Two-electron density-matrix bounds for quartet RuF, (13e, 9o)

The bond length is set to 1.86 Å. H is the Coulomb Hamiltonian of 13 electrons in the 9 natural orbitals of a ⁴B₂ CASSCF/def2-SVP (core potential on Ru) solution, with 6 inner orbitals (4 a₁, 1 b₁, 1 b₂) kept full. This finite model is defined by its integrals in double precision, and its lower bounds say nothing about the continuum.

Orbitals (C2v labels; main atomic weights; outer means beyond the valence shells):
1 (b₁), 2 (b₂): F 2pπ
3 (a₁): σ; F 2p 81%, Ru 4d 11%
4 (b₂), 5 (b₁): Ru 4dπ
6 (a₁), 7 (a₂): Ru 4dδ
8 (a₁): σ on Ru; Ru 4d 69%, Ru 5s 25%
9 (a₁): partly outer σ

The determinant Φ with occupations |222212110⟩ and unpaired spins up lies at −193.4324 hartree. E is H's lowest quartet eigenvalue, in millihartree (mEh) from there, and −E will be called the correlation energy. How closely does each positivity condition bound E, and what does it forbid?

Energy bounds are rounded outwards (lower ones down, upper ones up). The gaps and percentages that follow come from the printed numbers, and are rounded down where marked ≥.

⟨H⟩ is linear in the one- and two-electron density matrices (the moments), so its minimum under conditions that every state obeys is a lower bound, here certified in interval arithmetic. The minimizing moments are called the optimum. With annihilators a, occupations n = a†a and their total N, ⟨B†B⟩ ≥ 0 for any linear combination B of monomials aa (D), a†a† (Q) or a†a (G). For aaa (T1) or a†aa (T2), the three-electron terms cancel in ⟨B†B + BB†⟩ ≥ 0. With S_z = S = 3/2, the sum rules are ⟨X(N↑ − 8)⟩ = ⟨X(N↓ − 5)⟩ = ⟨XS₊⟩ = 0 for X = 1 or a†a. They fix 28 ↑↑, 40 ↑↓ and 10 ↓↓ electron pairs, and 0, 4 and 6 hole pairs. The 1,279 distinct moments fill blocks of these sizes.
operators | A₁ | A₂ | B₁ | B₂
D, Q, ΔS_z = 0 | 25 | 16 | 20 | 20
D, Q, ΔS_z = ±1 | 8 | 8 | 10 | 10
G, ΔS_z = 0 | 50 | 32 | 40 | 40
G, ΔS_z = ±1 | 25 | 16 | 20 | 20
T1, ΔS_z = ±1/2 | 80 | 80 | 82 | 82
T1, ΔS_z = ±3/2 | 16 | 24 | 22 | 22
T2, ΔS_z = ±1/2 | 276 | 249 | 264 | 264
T2, ΔS_z = ±3/2 | 80 | 80 | 82 | 82

Full CI (252 ⁴B₂ functions) gives a state Ψ with the leading weights |222212110⟩ 0.494, |222121210⟩ 0.494, |220212112⟩ 0.0038, |220121212⟩ 0.0038, |121222111⟩ 0.00084, |211221211⟩ 0.00084 and occupations 1.999, 1.999, 1.981, 1.501, 1.501, 1.500, 1.500, 1.001, 0.019. With such a weight, Φ may lie well above the Hartree–Fock determinant, which would make relative gaps look smaller. Another quartet has practically the same energy, so an optimum may resemble a mixture of states more than Ψ. Ψ proves E ≤ −32.8843 and is numerically exact, so a lower bound's gap to that is its own slack. Among cheaper upper bounds, CISD (72 functions) gives −27.7, CISDT (190 functions) gives −29.0 and CISDTQ (248 functions) gives −32.8843, with excitations counted by orbital occupations.

In the ladder, Pauli caps each spin orbital at one electron. An eigenvalue is the least value of a condition's mean square over B with coefficients of norm 1, and the last column has those below −10⁻⁵ of the next two conditions, at each optimum.
conditions | E ≥ | gap | gap over −E | seconds | eigenvalues
D | −16683 | 16650.1157 | 50632% | 0.7 | Q −5.5, G −35
D+Pauli | −11754 | 11721.1157 | 35644% | 0.8 | Q −1.0, G −10
DQ | −85.6 | 52.7157 | 160% | 1 | G −0.40, T1 −0.20
DG | −38.86 | 5.9757 | 18% | 1.5 | Q −0.038, T1 −0.035
DQG | −33.742 | 0.8577 | 2.6% | 1.7 | T1 −0.0054, T2 −0.0096
DQG+T1 | −33.121 | 0.2367 | 0.72% | 2.7 | T2 −0.0015
DQG+T2 | −32.8888 | 0.0045 | 0.014% | 23 | –
DQG+T1+T2 | −32.8888 | 0.0045 | 0.014% | 25 | –

D alone lets orbital 7 [Ru 4dδ] hold 6.09 electrons, and Pauli closes 30% of the D gap.

The D+Pauli optimum violates Q, for example on orbital 6 [Ru 4dδ]. For B = a†₆↑a†₆↓, B†B = (1−n₆↑)(1−n₆↓) = 1 − n₆↑ − n₆↓ + n₆↑n₆↓ has the rounded mean 0.000 in Ψ, but −1.000 in that optimum. In all, Q closes 99.6% of the D+Pauli gap. Imposing this inequality alone gives E ≥ −11715, or 0.3% of the gain from Q.

The DQ optimum violates G, for example on orbitals 1, 2 [F 2pπ] and 6, 7 [Ru 4dδ]. Take B₁ = a†₁↓a₆↓ and B₂ = a†₂↓a₇↓.
rounded mean of | Ψ | DQ
B₁†B₁ = (1−n₁↓)n₆↓ = n₆↓ − n₁↓n₆↓ | 0.001 | 0.017
B₂†B₂ = (1−n₂↓)n₇↓ = n₇↓ − n₂↓n₇↓ | 0.001 | 0.017
B₁†B₂ = a†₆↓a₁↓a†₂↓a₇↓ = −a†₂↓a†₆↓a₇↓a₁↓ | −0.001 | 0.067
In the last column the cross term's size exceeds the Cauchy–Schwarz limit √(0.017×0.017) = 0.017. For B = B₁ − B₂, ⟨B†B⟩ = 0.017 + 0.017 − 2×0.067 = −0.100, against 0.004 in Ψ. In all, G closes 98% of the DQ gap. Imposing this 2×2 block alone gains next to nothing. All of G on these 4 orbitals gives E ≥ −85.3, or 0.6% of the gain from G.

The DG optimum violates Q, for example on orbitals 1, 2 [F 2pπ] and 4, 5 [Ru 4dπ]. Take B₁ = a†₄↓a†₅↓ and B₂ = a†₁↓a†₂↓.
rounded mean of | Ψ | DG
B₁†B₁ = (1−n₄↓)(1−n₅↓) = 1 − n₄↓ − n₅↓ + n₄↓n₅↓ | 0.000 | 0.062
B₂†B₂ = (1−n₁↓)(1−n₂↓) = 1 − n₁↓ − n₂↓ + n₁↓n₂↓ | 0.000 | −0.003
B₁†B₂ = a₅↓a₄↓a†₁↓a†₂↓ = a†₁↓a†₂↓a₅↓a₄↓ | 0.000 | 0.054
The last column's −0.003 for B₂ is already impossible, and the cross term makes it worse. For B = B₁ − B₂, ⟨B†B⟩ = 0.062 − 0.003 − 2×0.054 = −0.049, against 0.000 in Ψ. In all, Q closes 86% of the DG gap. Imposing this 2×2 block alone gives E ≥ −37.88, or 19% of the gain from Q. All of Q on these 4 orbitals gives E ≥ −36.49, or 46% of that gain.

The DQG optimum violates T1, for example on orbitals 3 [σ], 8 [σ on Ru] and 9 [partly outer σ]. For B = a₉↑a₈↓a₃↓ (braces are anticommutators), {B†, B} = n₃↓n₈↓n₉↑ + (1−n₃↓)(1−n₈↓)(1−n₉↑) = 1 − n₃↓ − n₈↓ − n₉↑ + n₃↓n₈↓ + n₃↓n₉↑ + n₈↓n₉↑ has the mean 0.0008 in Ψ, but −0.0015 in that optimum. In all, T1 closes 72% of the DQG gap. Imposing this inequality alone gives E ≥ −33.733, or 1.4% of the gain from T1. All of T1 on these 3 orbitals gives E ≥ −33.721, or 3.4% of that gain.

The DQG optimum violates T2, for example on orbitals 3 [σ] and 8 [σ on Ru]. For B = a†₃↑a₈↓a₃↓, {B†, B} = (1−n₃↑)n₃↓n₈↓ + n₃↑(1−n₃↓)(1−n₈↓) = n₃↑ − n₃↑n₃↓ − n₃↑n₈↓ + n₃↓n₈↓ has the mean 0.0011 in Ψ, but −0.0013 in that optimum. In all, T2 closes 99.5% of the DQG gap. Imposing this inequality alone gives E ≥ −33.735, or 0.8% of the gain from T2. All of T2 on these 2 orbitals gives E ≥ −33.733, or 1.1% of that gain.

The DQG+T1 optimum violates T2, for example on orbitals 3 [σ], 8 [σ on Ru] and 9 [partly outer σ]. Take B₁ = a†₈↑a₈↓a₃↓ and B₂ = a†₈↑a₉↓a₃↓.
rounded mean of | Ψ | DQG+T1
{B₁†, B₁} = n₃↓(1−n₈↑)n₈↓ + (1−n₃↓)n₈↑(1−n₈↓) = n₈↑ − n₃↓n₈↑ + n₃↓n₈↓ − n₈↑n₈↓ | 0.008483 | 0.007154
{B₂†, B₂} = n₃↓(1−n₈↑)n₉↓ + (1−n₃↓)n₈↑(1−n₉↓) | 0.001127 | 0.001029
{B₁†, B₂} = [n₃↓(1−n₈↑) − (1−n₃↓)n₈↑]a†₈↓a₉↓ = (n₃↓ − n₈↑)a†₈↓a₉↓ | 0.002890 | 0.002784
In the last column the cross term's size exceeds the Cauchy–Schwarz limit √(0.007154×0.001029) = 0.002713. For B = B₁ − 3B₂, ⟨B†B + BB†⟩ = 0.007154 + 9×0.001029 − 6×0.002784 = −0.000289, against 0.001286 in Ψ. In all, T2 closes 98% of the DQG+T1 gap. Imposing this 2×2 block alone gains next to nothing. All of T2 on these 3 orbitals gives E ≥ −33.110, or 4.7% of the gain from T2.

The optima's moments, here and above, are uncertified. In this selection, n with no arrow counts both spins, and S is an orbital's spin.
rounded mean of | Ψ | DQG+T1+T2 | DQG+T1 | DQG | DQ
n₁, n₂ | 1.999 | 1.999 | 1.999 | 1.998 | 1.900
n₃ | 1.981 | 1.981 | 1.981 | 1.980 | 1.905
n₄, n₅ | 1.501 | 1.501 | 1.500 | 1.499 | 1.329
n₆ | 1.500 | 1.500 | 1.499 | 1.499 | 1.531
n₇ | 1.500 | 1.500 | 1.499 | 1.498 | 1.531
n₈ | 1.001 | 1.001 | 1.004 | 1.008 | 1.435
n₉ | 0.019 | 0.019 | 0.020 | 0.020 | 0.140
a†₉↑a†₉↓a₃↓a₃↑ | −0.086 | −0.086 | −0.086 | −0.087 | −0.179
a†₉↑a†₉↓a₁↓a₁↑ | −0.010 | −0.010 | −0.011 | −0.011 | −0.017
S₆·S₈ | 0.125 | 0.125 | 0.124 | 0.124 | 0.056
S₄·S₆ | 0.125 | 0.062 | 0.062 | 0.062 | 0.069

So −32.8888 ≤ E ≤ −32.8843. CISD provably holds at least 27.7/33.742 ≥ 82.0% of the correlation energy by DQG, and 27.7/32.8888 ≥ 84.2% by DQG+T1+T2.